Masses 1 and 4 with charges 2 and 1 in a 3D trap, at coupling 0.2

In the 3D continuum (ħ = 1), with no exchange symmetry imposed,
H = p₁²/2 + p₂²/8 + r₁² + r₂²/2 + 0.4/r₁₂.
Bound the lowest energy E.

Final and intermediate bounds are rounded outwards (lower ones down, upper ones up), with their coefficients rounded in the safe direction. Gaps come from the printed bounds.

1. No repulsion. Dropping the positive repulsion leaves independent oscillators, so E ≥ (3/2)(√2 + 1/2) ≥ 2.8713.

2. Tangents. By convexity in r², g/r ≥ 3g/(2d) − gr²/(2d³):
d = 1.4: 0.4/r₁₂ ≥ 0.42857 − 0.146r₁₂²/2
The potential is then at least 0.42857 + Σ Kᵢⱼrᵢ·rⱼ/2, with K = [1.854, 0.146; 0.146, 0.854].

3. A sum of squares. For symmetric B and the mass matrix M, Σ ‖(∇ⱼ + (Br)ⱼ)ψ‖²/(2mⱼ) ≥ 0 says that the kinetic energy plus r·BM⁻¹Br/2 is at least (3/2)Σ Bᵢᵢ/mᵢ. B = [1.36, 0.08; 0.08, 1.84] leaves
K − BM⁻¹B = [0.0028, 0.0004; 0.0004, 0.0012],
which is diagonally dominant, hence nonnegative. Dropping it, E ≥ 0.42857 + (3/2)(1.36 + 1.84/4) ≥ 3.1585.

4. A Gaussian trial state. In exp(−r·Cr/20), ⟨pᵢ²⟩ = 0.15Cᵢᵢ, and each Cartesian component has the covariance 5C⁻¹. A component of rᵢⱼ has the variance σ² = 5(C⁻¹ᵢᵢ + C⁻¹ⱼⱼ − 2C⁻¹ᵢⱼ), and ⟨1/rᵢⱼ⟩ = √(2/π)/σ. Take C = [13, 1; 1, 18], whose leading minors are 13, 233, with C⁻¹ = [18, −1; −1, 13]/233.
Kinetic energy: 0.075(13 + 18/4) = 1.3125
Trap: (15/2)(2·18 + 13)/233 ≤ 1.57726
Repulsion: √(93.2/π)·(0.4/√33) ≤ 0.37926
So E ≤ 1.3125 + 1.57726 + 0.37926 ≤ 3.2691.

Result: 3.1585 ≤ E ≤ 3.2691. The gap is 27.8% of the trial energy's rise above step 1, 0.3978.

Second case. With no exchange symmetry imposed,
H = p₁²/2 + p₂²/8 + r₁² + r₂²/2 + 1/r₁₂.

1. No repulsion. Dropping the positive repulsion leaves independent oscillators, so E ≥ (3/2)(√2 + 1/2) ≥ 2.871.

2. Tangents. By convexity in r², g/r ≥ 3g/(2d) − gr²/(2d³):
d = 1.5: 1/r₁₂ ≥ 1 − 0.297r₁₂²/2
The potential is then at least 1 + Σ Kᵢⱼrᵢ·rⱼ/2, with K = [1.703, 0.297; 0.297, 0.703].

3. A sum of squares. B = [1.29, 0.17; 0.17, 1.62] leaves
K − BM⁻¹B = [0.031675, 0.00885; 0.00885, 0.018],
which is diagonally dominant, hence nonnegative. Dropping it, E ≥ 1 + (3/2)(1.29 + 1.62/4) ≥ 3.542.

4. A Gaussian trial state. Take C = [13, 2; 2, 16], whose leading minors are 13, 204, with C⁻¹ = [16, −2; −2, 13]/204.
Kinetic energy: 0.075(13 + 16/4) = 1.275
Trap: (15/2)(2·16 + 13)/204 ≤ 1.6545
Repulsion: √(81.6/π)·(1/√33) ≤ 0.8872
So E ≤ 1.275 + 1.6545 + 0.8872 ≤ 3.817.

Result: 3.542 ≤ E ≤ 3.817. The gap is 29.1% of the trial energy's rise above step 1, 0.946.

Third case. With no exchange symmetry imposed,
H = p₁²/2 + p₂²/8 + r₁² + r₂²/2 + 2/r₁₂.

1. No repulsion. As in the last case.

2. Tangents. By convexity in r², g/r ≥ 3g/(2d) − gr²/(2d³):
d = 1.7: 2/r₁₂ ≥ 1.7647 − 0.408r₁₂²/2
The potential is then at least 1.7647 + Σ Kᵢⱼrᵢ·rⱼ/2, with K = [1.592, 0.408; 0.408, 0.592].

3. A sum of squares. B = [1.25, 0.25; 0.25, 1.44] leaves
K − BM⁻¹B = [0.013875, 0.0055; 0.0055, 0.0111],
which is diagonally dominant, hence nonnegative. Dropping it, E ≥ 1.7647 + (3/2)(1.25 + 1.44/4) ≥ 4.179.

4. A Gaussian trial state. Take C = [12, 3; 3, 13], whose leading minors are 12, 147, with C⁻¹ = [13, −3; −3, 12]/147.
Kinetic energy: 0.075(12 + 13/4) ≤ 1.1438
Trap: (15/2)(2·13 + 12)/147 ≤ 1.9388
Repulsion: √(58.8/π)·(2/√31) ≤ 1.5541
So E ≤ 1.1438 + 1.9388 + 1.5541 ≤ 4.637.

Result: 4.179 ≤ E ≤ 4.637. The gap is 25.9% of the trial energy's rise above step 1, 1.766.